An acceptor in a spherical valence band in an exchange field

The Luttinger parameters are γ₁ = 1 and γ₂ = γ₃ = 0.3. With spin-3/2 matrices J, in effective atomic units, H = 0.875p² − 0.3(p·J)² − J_z − 1/r. Enclose E, the lowest level with F_z = L_z + J_z = 1/2 and odd parity, in the 3D continuum.

Bounds are rounded outwards (lower ones down, upper ones up). Gaps and percentages come from the printed numbers.

The bands' inverse masses are 0.4 and 1.6. At p = 0 the states J_z = 3/2, 1/2, −1/2, −3/2 have energies −1.5, −0.5, 0.5 and 1.5, so the lowest edge is E₀ = −1.5. The kinetic energy is ½p·Gp for a 12×12 matrix G, whose symmetric choice has eigenvalues −0.2 (×4), 1.3 (×6) and 2.5 (×2). The momenta commute, so 0.6iε_abc J_c can be added to G_ab for free, which makes them 0.4 (×10) and 4 (×2).

The kinetic energy is at least 0.2p², and the sector's lowest Coulomb level has n = 2, so E ≥ −1/(2·0.4·2²) − 1.5 ≥ −1.8125. From above, the trial function r e^(−λr) with nℓ, m, spin = 2p, −1, 3/2 has ⟨H⟩ = 0.56λ² − 0.5λ − 1.5, and λ = 0.45 gives E ≤ −1.6116.

To prove E ≥ ε, show that H − ε has no negative eigenvalue. For a share t of the kinetic energy, write H − ε = [t(p² + λ²)/2 − 1/r] + W. The bracket is diagonal in the Sturmians, which are Coulomb functions with the common exponent λ and ⟨1/r⟩ = 1. Its entries are tλn − 1, with n = radial nodes + ℓ + 1, so only the first few are negative. W is a sum of squares ‖Xψ‖². Projecting each Xψ on a few Sturmians can only lower it, and leaves a finite matrix (Bazley–Fox).

Now every square is projected on n ≤ N + 1 and ℓ ≤ max ℓ + 1. The upper bound is Rayleigh–Ritz's on n ≤ N, with its own λ, and both are checked in interval arithmetic.
N | max ℓ | functions | λ | t | lower | upper | gap/binding | seconds, given λ
2 | 1 | 3 | 0.85 | 0.38 | −1.638 | −1.613 | 0.20 | 0.2
3 | 2 | 6 | 0.8 | 0.39 | −1.6304 | −1.615 | 0.12 | 0.2
4 | 3 | 13 | 0.8 | 0.39 | −1.6269 | −1.6233 | 0.029 | 0.2
6 | 5 | 31 | 0.8 | 0.39 | −1.62601 | −1.62559 | 0.0033 | 0.2
8 | 6 | 53 | 0.8 | 0.39 | −1.625897 | −1.625787 | 8.7e-4 | 0.2
11 | 7 | 102 | 0.8 | 0.39 | −1.6258694 | −1.6258564 | 1.0e-4 | 0.2
15 | 8 | 162 | 0.8 | 0.39 | −1.6258637 | −1.6258607 | 2.4e-5 | 0.3
21 | 9 | 300 | 0.8 | 0.39 | −1.62586245 | −1.62586206 | 3.1e-6 | 0.6
29 | 11 | 524 | 0.8 | 0.39 | −1.625862190 | −1.625862117 | 5.8e-7 | 1
The binding energy obeys 0.125862117 ≤ E₀ − E ≤ 0.125862190, and relative gaps use its lower end. The earlier lower bound falls short of the best upper one by 148% (heaviest mass).

At N = 15 and ε = −1.6258637, W = ½p·(G − 0.39)p + diag(0.0010637, 1.0010637, 2.0010637, 3.0010637).

Keeping only the lowest angular momenta, at N = 15 and the same λ, with t searched afresh:
max ℓ | its weight in ψ at N = 29 (uncertified) | lower | upper
1 | 0.9353 | −1.6315 | −1.615
3 | 0.0620 | −1.62633 | −1.62513
5 | 0.0026 | −1.625884 | −1.625831

The best Ritz function's moments (uncertified), with the first trial's in brackets, are ⟨1/r⟩ ≈ 0.271 (0.225), ⟨r⟩ ≈ 4.79 (5.56), ⟨p²⟩ ≈ 0.330 (0.203), ⟨J_z⟩ ≈ 1.49 (1.50) and ⟨J_z²⟩ ≈ 2.23 (2.25).

Other levels, bounded the same way:
sector | level | lower | upper | level − E ≥ | ≤
F_z = 3/2, even | 1 | −2.15790 | −2.15782 | −0.53204 | −0.53195
F_z = 1/2, even | 1 | −1.57392 | −1.57385 | 0.05194 | 0.05202
F_z = 3/2, odd | 1 | −1.70531 | −1.70529 | −0.07945 | −0.07942

The sector's lowest level of H + gJ_z is concave in g, and its slope is the mean ⟨J_z⟩. So the chords between lower bounds at ±g and E ≤ −1.625862117 enclose that mean.
g | lower at g | lower at −g | mean ≥ | ≤
0.3 | −1.180273376 | −2.073667796 | 1.4852 | 1.4927
0.03 | −1.581166178 | −1.670578028 | 1.48986 | 1.49054
0.003 | −1.621391664 | −1.630332914 | 1.49015 | 1.49027